One electron on the bare nuclei of C₄H₇NO (SMILES C=CCNC=O)

The 13 nuclei of C₄H₇NO are fixed by this idealized Z-matrix, in bohr and degrees:
C1
C2 C1 2.55
C3 C2 2.8 C1 125
N4 C3 2.7 C2 108 C1 −110
C5 N4 2.6 C3 121 C2 −165
O6 C5 2.3 N4 126 C3 5
H7 C1 2.05 C2 121 C3 180
H8 C1 2.05 C2 122 C3 0
H9 C2 2.05 C1 119 H7 0
H10 C3 2.05 C2 112 C1 10
H11 C3 2.05 C2 111 C1 130
H12 N4 1.9 C3 119 C2 35
H13 C5 2.1 N4 112 C3 −175
One nonrelativistic electron in ℝ³ has H = −½Δ − Σ Zᵢ/rᵢ in atomic units. We enclose the deepest levels of this ion, C₄H₇NO⁴⁵⁺.

Bounds are rounded outwards (lower ones down, upper ones up). Percentages come from the printed numbers.

Near a nucleus Z, the other 12 attract by Φ + U₁ + U₂ + …, where the multipole Uₗ has the angular mean square (Mₗrˡ)²/(2l+1), so M₁ is the field. Its 1s level should be near e = −Z²/2 − Φ. Distances are shown rounded, but all sums use them unrounded.
C1: Φ = 6/2.55 + 6/4.75 + 7/6.37 + 6/8.87 + 8/10.0 + 2×1/2.05 + 1/3.97 + 1/5.05 + 1/6.18 + 1/6.22 + 1/10.2 ≈ 8.035, so e ≈ −26.035. The fields, 0.92 from C2, 0.27 from C3, 0.24 from H7, 0.24 from H8 and 8 more, combine to M₁ = 1.35; M₂ = 0.455 and M₃ = 0.212.
C2: Φ = 6/2.55 + 6/2.8 + 7/4.45 + 6/6.90 + 8/8.01 + 1/4.01 + 1/4.03 + 1/2.05 + 1/4.04 + 1/4.02 + 1/4.77 + 1/8.33 ≈ 9.748, so e ≈ −27.748. The fields, 0.92 from C1, 0.77 from C3, 0.35 from N4, 0.24 from H9 and 8 more, combine to M₁ = 0.933; M₂ = 0.519 and M₃ = 0.248.
C3: Φ = 6/4.75 + 6/2.8 + 7/2.7 + 6/4.61 + 8/5.36 + 1/6.60 + 1/5.27 + 1/4.13 + 2×1/2.05 + 1/3.98 + 1/6.40 ≈ 10.757, so e ≈ −28.757. The fields, 0.96 from N4, 0.77 from C2, 0.28 from C5, 0.28 from O6 and 8 more, combine to M₁ = 1.03; M₂ = 0.356 and M₃ = 0.268.
N4: Φ = 6/6.37 + 6/4.45 + 6/2.7 + 6/2.6 + 8/4.37 + 1/8.05 + 1/6.92 + 1/5.22 + 1/3.88 + 1/3.90 + 1/1.9 + 1/3.91 ≈ 10.408, so e ≈ −34.908. The fields, 0.89 from C5, 0.82 from C3, 0.42 from O6, 0.30 from C2 and 8 more, combine to M₁ = 0.952; M₂ = 0.557 and M₃ = 0.261.
C5: Φ = 6/8.87 + 6/6.90 + 6/4.61 + 7/2.6 + 8/2.3 + 1/10.6 + 1/9.21 + 1/7.53 + 1/5.33 + 1/4.98 + 1/3.86 + 1/2.1 ≈ 10.477, so e ≈ −28.477. The fields, 1.5 from O6, 1.0 from N4, 0.28 from C3, 0.23 from H13 and 8 more, combine to M₁ = 1.39; M₂ = 0.782 and M₃ = 0.405.
O6: Φ = 6/10.0 + 6/8.01 + 6/5.36 + 7/4.37 + 6/2.3 + 1/11.9 + 1/10.2 + 1/8.70 + 1/5.73 + 1/4.98 + 1/5.97 + 1/3.85 ≈ 7.776, so e ≈ −39.776. The fields, 1.1 from C5, 0.37 from N4, 0.21 from C3, 0.093 from C2 and 8 more, combine to M₁ = 1.86; M₂ = 0.569 and M₃ = 0.220.

Cutting space into disjoint balls and their exterior, with Neumann conditions, lowers every level. For a nucleus alone in a ball of radius d, the slopes of hydrogen's regular s and p solutions at Zd give floors, in units of Z²: O (d = 1) has its first two levels above −0.501×64 and −0.159×64; N (d = 0.8) has its first two levels above −0.503×49 and −0.181×49; C (d = 0.9) has its first two levels above −0.504×36 and −0.183×36; H (d = 0.6) has no level under −2.557. In N4's ball the others attract by at most Σ Z/(distance − 0.8) ≈ 6/5.57 + 6/3.65 + 6/1.9 + 6/1.8 + 8/3.57 + 1/7.25 + 1/6.12 + 1/4.42 + 1/3.08 + 1/3.10 + 1/1.1 + 1/3.11, which rounds up to 13.9. The exterior's potential is harmonic, so it is lowest on some ball's surface. For each ball, here are that attraction, the floors under its first two levels, and the floor under the potential on its surface.
ball | others | first | second | surface
C1 | 10.9 | −29.1 | −17.5 | −17.6
C2 | 13.5 | −31.7 | −20.1 | −20.2
C3 | 15.0 | −33.2 | −21.6 | −21.7
N4 | 13.9 | −38.6 | −22.8 | −22.7
C5 | 15.3 | −33.5 | −21.9 | −22.0
O6 | 11.0 | −43.1 | −21.2 | −19.0
H12 (the worst H) | 14.3 | −16.9 | – | −16.0
So at most 6 levels lie under ρ = −22.8, set by N4's second level, and the ground energy is at least −43.1, against −1058 for the united atom.

With that count, Temple's lower bound lies about σ²/(−22.8 − e) under the energy of a trial function with variance σ². A plain 1s has σ² ≈ M₁²/Z² + 9M₂²/2Z⁴ + 45M₃²/Z⁶. The factor 1 + Σ Uₗ(1/(lZ²) + r/((l+1)Z)), over l ≤ L, cancels those multipoles and gains about 9M₁²/4Z⁴ + 15M₂²/2Z⁶ + 525M₃²/8Z⁸.
C1: σ² ≈ 1.35²/36 + 0.455²/288 + 0.212²/1037 ≈ 0.051, and with every remainder bounded it is at most 0.052, costing 0.052/3.24 = 0.016. Polarizing gains 0.0032 + 3.3×10⁻⁵ + 1.8×10⁻⁶, and leaves σ² ≤ 0.0013, 0.00018, 0.00012 for L = 1, 2, 3.
C2: σ² ≈ 0.933²/36 + 0.519²/288 + 0.248²/1037 ≈ 0.025, and with every remainder bounded it is at most 0.026, costing 0.026/4.95 = 0.0053. Polarizing gains 0.0015 + 4.3×10⁻⁵ + 2.4×10⁻⁶, and leaves σ² ≤ 0.0011, 0.00011, 3.1×10⁻⁵ for L = 1, 2, 3.
C3: σ² ≈ 1.03²/36 + 0.356²/288 + 0.268²/1037 ≈ 0.030, and with every remainder bounded it is at most 0.031, costing 0.031/5.96 = 0.0052. Polarizing gains 0.0018 + 2.0×10⁻⁵ + 2.8×10⁻⁶, and leaves σ² ≤ 0.00063, 0.00014, 4.6×10⁻⁵ for L = 1, 2, 3.
N4: σ² ≈ 0.952²/49 + 0.557²/534 + 0.261²/2614 ≈ 0.019, and with every remainder bounded it is at most 0.020, costing 0.020/12.1 = 0.0017. Polarizing gains 0.00085 + 2.0×10⁻⁵ + 7.8×10⁻⁷, and leaves σ² ≤ 0.00064, 4.0×10⁻⁵, 8.1×10⁻⁶ for L = 1, 2, 3.
C5: σ² ≈ 1.39²/36 + 0.782²/288 + 0.405²/1037 ≈ 0.056, and with every remainder bounded it is at most 0.057, costing 0.057/5.68 = 0.010. Polarizing gains 0.0034 + 9.8×10⁻⁵ + 6.4×10⁻⁶, and leaves σ² ≤ 0.0026, 0.00038, 0.00015 for L = 1, 2, 3.
O6: σ² ≈ 1.86²/64 + 0.569²/910 + 0.220²/5825 ≈ 0.054, and with every remainder bounded it is at most 0.055, costing 0.055/17.0 = 0.0032. Polarizing gains 0.0019 + 9.3×10⁻⁶ + 1.9×10⁻⁷, and leaves σ² ≤ 0.00052, 4.2×10⁻⁵, 3.0×10⁻⁵ for L = 1, 2, 3.

Lehmann's method treats the 6 functions together: if (H−λ)(H−ρ) is negative on the span of m of them, m levels lie between λ and ρ. Terms between sites are bounded by Cauchy–Schwarz. This and Ritz's upper bounds take 0.9 s of interval arithmetic. The table has each level's enclosure without polarization, its widths before rounding as L grows, and the best enclosure.
level | near | L=0 | widths at L=1, 2, 3 | best | width/Φ
1 | O6 | [−39.7790, −39.7756] | 3×10⁻⁵, 2×10⁻⁶, 2×10⁻⁶ | [−39.777611, −39.777609] | 3×10⁻⁵%
2 | N4 | [−34.9095, −34.9078] | 5×10⁻⁵, 3×10⁻⁶, 6×10⁻⁷ | [−34.9087226, −34.9087218] | 8×10⁻⁶%
3 | C3 | [−28.7624, −28.7573] | 0.0001, 2×10⁻⁵, 8×10⁻⁶ | [−28.759189, −28.759180] | 8×10⁻⁵%
4 | C5 | [−28.488, −28.476] | 0.0005, 7×10⁻⁵, 3×10⁻⁵ | [−28.48049, −28.48046] | 0.0003%
5 | C2 | [−27.7537, −27.7484] | 0.0002, 2×10⁻⁵, 7×10⁻⁶ | [−27.750032, −27.750025] | 7×10⁻⁵%
6 | C1 | [−26.052, −26.035] | 0.0004, 5×10⁻⁵, 3×10⁻⁵ | [−26.03856, −26.03852] | 0.0005%

The C levels spread over at least 2.72, from C3 up to C1. To more digits C5's e is in [−28.4769992, −28.4769991], so level 4 lies between 0.00346 and 0.00350 below it. The balls' −43.1 was 8.4% too low.